Density-matrix bounds for HAlAl as the Al1–Al2 bond stretches, (5e, 7o)

The model geometry is linear, with these bond lengths in Å: Al1–Al2 2.68; Al2–H 1.62. From there Al1–Al2 is set to r = 2.3, 2.68, 3.2, 3.9, 4.6, 5.4 and 6.7 Å, the pieces moving rigidly. At each point H is the Coulomb Hamiltonian of 5 electrons in the 7 natural orbitals of a ²B₁ CASSCF/cc-pVDZ solution, with 11 inner orbitals (7 a₁, 2 b₁, 2 b₂) kept full. This finite model is defined by its integrals in double precision, and its lower bounds say nothing about the continuum.

Orbitals at 2.68 Å (C2v labels; main atomic weights):
1 (a₁): σ(Al1–Al2); Al1 3s 40%, Al2 3s 30%, Al2 3p 21%
2 (a₁): σ on Al1; Al1 3s 51%, Al1 3p 28%
3 (b₁): π(Al1–Al2); Al2 3p 57%, Al1 3p 41%
4 (b₂): Al1 3pπ
5 (b₁): π*(Al1–Al2); Al1 3p 57%, Al2 3p 35%
6 (a₁): σ*(Al1–Al2); Al1 3p 55%, Al2 3s 29%
7 (b₂): Al2 3pπ

E(r) is H's lowest doublet eigenvalue, in millihartree (mEh) from −484.342 hartree. The correlation energy will mean its depth below Φ, the high-spin determinant of these orbitals with most weight in that state. How do the lower bounds hold up along this path, and what do they prove about its shape?

Energy bounds are rounded outwards (lower ones down, upper ones up). The gaps and percentages that follow come from the printed numbers, and are rounded up where marked ≤.

⟨H⟩ is linear in the one- and two-electron density matrices (the moments), so its minimum under conditions that every state obeys is a lower bound, here certified in interval arithmetic. The minimizing moments are called the optimum. With annihilators a, occupations n = a†a and their total N, ⟨B†B⟩ ≥ 0 for any linear combination B of monomials aa (D), a†a† (Q) or a†a (G). For aaa (T1) or a†aa (T2), the three-electron terms cancel in ⟨B†B + BB†⟩ ≥ 0. With S_z = S = 1/2, the sum rules are ⟨X(N↑ − 3)⟩ = ⟨X(N↓ − 2)⟩ = ⟨XS₊⟩ = 0 for X = 1 or a†a.

Full CI gives the trial state Ψ (²B₁), which is numerically exact, so the gaps below are the lower bounds' own slack.
r | natural occupations | weight of Φ | correlation energy | E ≤
2.3 Å | 1.94 1.86 1.00 0.09 0.05 0.04 0.02 | 0.90 | 52.8 | −31.730
2.68 Å | 1.94 1.87 0.99 0.07 0.05 0.04 0.04 | 0.90 | 53.7 | −53.545
3.2 Å | 1.93 1.87 0.99 0.06 0.06 0.05 0.05 | 0.89 | 55.6 | −45.036
3.9 Å | 1.91 1.87 1.00 0.06 0.06 0.05 0.04 | 0.89 | 55.3 | −39.138
4.6 Å | 1.91 1.87 1.00 0.06 0.06 0.04 0.04 | 0.89 | 55.7 | −38.047
5.4 Å | 1.91 1.87 1.00 0.06 0.06 0.04 0.04 | 0.89 | 55.8 | −37.278
6.7 Å | 1.91 1.87 1.00 0.07 0.06 0.04 0.04 | 0.89 | 55.8 | −36.760

Lower bounds, with each gap as a share of the correlation energy:
r | DQ | DQG | DQG+T1 | DQG+T1+T2
2.3 Å | −192.6 (305%) | −41.04 (18%) | −37.30 (11%) | −31.936 (0.39%)
2.68 Å | −239.4 (346%) | −63.87 (19%) | −59.33 (11%) | −53.789 (0.45%)
3.2 Å | −266 (397%) | −54.73 (17%) | −50.36 (9.6%) | −45.281 (0.44%)
3.9 Å | −286 (446%) | −42.25 (5.6%) | −40.455 (2.4%) | −39.169 (0.056%)
4.6 Å | −322 (510%) | −39.127 (1.9%) | −38.369 (0.58%) | −38.054 (0.013%)
5.4 Å | −366 (589%) | −37.875 (1.1%) | −37.369 (0.16%) | −37.280 (≤ 0.0036%)
6.7 Å | −427 (699%) | −37.234 (0.85%) | −36.786 (0.047%) | −36.761 (≤ 0.0018%)
mean seconds | 0.09 | 0.2 | 0.3 | 2.4

Next is the DQG optimum, uncertified. An eigenvalue is the least value of a condition's mean square over B with coefficients of norm 1 (– if above −10⁻⁵).
r | DQG gap | largest difference from Ψ's occupations | T1 eigenvalue | T2 eigenvalue | gap closed by T1
2.3 Å | 9.31 | 0.052 | −0.015 | −0.026 | 40%
2.68 Å | 10.325 | 0.037 | −0.019 | −0.033 | 44%
3.2 Å | 9.694 | 0.033 | −0.022 | −0.032 | 45%
3.9 Å | 3.112 | 0.020 | −0.015 | −0.025 | 58%
4.6 Å | 1.080 | 0.013 | −0.010 | −0.018 | 70%
5.4 Å | 0.597 | 0.0095 | −0.014 | −0.024 | 85%
6.7 Å | 0.474 | 0.0090 | −0.016 | −0.027 | 95%

At 2.68 Å, where the DQG gap is largest in mEh, Ψ has the leading weights |2210000⟩ 0.900, |2012000⟩ 0.018, |2100110⟩ 0.012 (digits are occupations of that point's natural orbitals, in order). The DQG optimum violates T2, for example on orbitals 3 [π(Al1–Al2)] and 5 [π*(Al1–Al2)]. Take B₁ = a†₃↓a₅↑a₃↑ and B₂ = a†₅↓a₅↑a₃↑ (braces are anticommutators).
rounded mean of | Ψ | DQG
{B₁†, B₁} = n₃↑(1−n₃↓)n₅↑ + (1−n₃↑)n₃↓(1−n₅↑) = n₃↓ − n₃↑n₃↓ + n₃↑n₅↑ − n₃↓n₅↑ | 0.015 | 0.000
{B₂†, B₂} = n₃↑n₅↑(1−n₅↓) + (1−n₃↑)(1−n₅↑)n₅↓ | 0.009 | −0.002
{B₁†, B₂} = −[n₃↑n₅↑ − (1−n₃↑)(1−n₅↑)]a†₅↓a₃↓ = (1 − n₃↑ − n₅↑)a†₅↓a₃↓ | 0.006 | 0.007
The last column's −0.002 for B₂ is already impossible, and the cross term makes it worse. For B = B₁ − B₂, ⟨B†B + BB†⟩ = 0.000 − 0.002 − 2×0.007 = −0.016, against 0.012 in Ψ. Alone, this 2×2 block gives E ≥ −63.75, closing 1.2% of the gap.

That optimum also violates T1, for example on orbitals 3 [π(Al1–Al2)], 4 [Al1 3pπ] and 5 [π*(Al1–Al2)]. For B = a₅↑a₄↑a₃↑, {B†, B} = n₃↑n₄↑n₅↑ + (1−n₃↑)(1−n₄↑)(1−n₅↑) = 1 − n₃↑ − n₄↑ − n₅↑ + n₃↑n₄↑ + n₃↑n₅↑ + n₄↑n₅↑ has the mean 0.004 in Ψ, but −0.003 in that optimum. Alone, this inequality gains next to nothing.

At 6.7 Å, Ψ has the leading weights |2210000⟩ 0.891, |2012000⟩ 0.031, |2010200⟩ 0.031. The DQG optimum violates T1, for example on orbitals 2 [σ on Al2], 4, 5 [Al2 3pπ] and 6 [Al1 3pπ]. Take B₁ = a₆↑a₅↓a₅↑, B₂ = a₆↑a₄↓a₄↑ and B₃ = a₆↑a₂↓a₂↑.
rounded mean of | Ψ | DQG
{B₁†, B₁} = n₅↑n₅↓n₆↑ + (1−n₅↑)(1−n₅↓)(1−n₆↑) = 1 − n₅↑ − n₅↓ − n₆↑ + n₅↑n₅↓ + n₅↑n₆↑ + n₅↓n₆↑ | 0.947 | 0.973
{B₂†, B₂} = n₄↑n₄↓n₆↑ + (1−n₄↑)(1−n₄↓)(1−n₆↑) | 0.947 | 0.948
{B₃†, B₃} = n₂↑n₂↓n₆↑ + (1−n₂↑)(1−n₂↓)(1−n₆↑) | 0.084 | 0.049
{B₁†, B₂} = [n₆↑ + (1−n₆↑)]a†₅↑a†₅↓a₄↓a₄↑ = a†₅↑a†₅↓a₄↓a₄↑ | 0.032 | 0.032
{B₁†, B₃} = [n₆↑ + (1−n₆↑)]a†₅↑a†₅↓a₂↓a₂↑ = a†₅↑a†₅↓a₂↓a₂↑ | −0.174 | −0.174
{B₂†, B₃} = [n₆↑ + (1−n₆↑)]a†₄↑a†₄↓a₂↓a₂↑ = a†₄↑a†₄↓a₂↓a₂↑ | −0.174 | −0.174
For B = B₁ + B₂ + 5B₃, the last column gives ⟨B†B + BB†⟩ = 0.973 + 0.948 + 25×0.049 + 2×0.032 − 10×0.174 − 10×0.174 = −0.270, against 0.578 in Ψ. Alone, this 3×3 block gains next to nothing.

One point's lower bound and another's upper bound enclose E(6.7 Å) − E(2.68 Å), which the trial energies put at 16.785.
conditions | at least | at most | width over that
DQG | −37.234 − (−53.545) = 16.311 | −36.760 − (−63.87) = 27.11 | 64%
DQG+T1 | −36.786 − (−53.545) = 16.759 | −36.760 − (−59.33) = 22.57 | 35%
DQG+T1+T2 | −36.761 − (−53.545) = 16.784 | −36.760 − (−53.789) = 17.029 | 1.5%
DQG+T1 proves that 2.68 Å is the lowest of these points in this orbital space, whereas DQG cannot rule out 3.2 Å.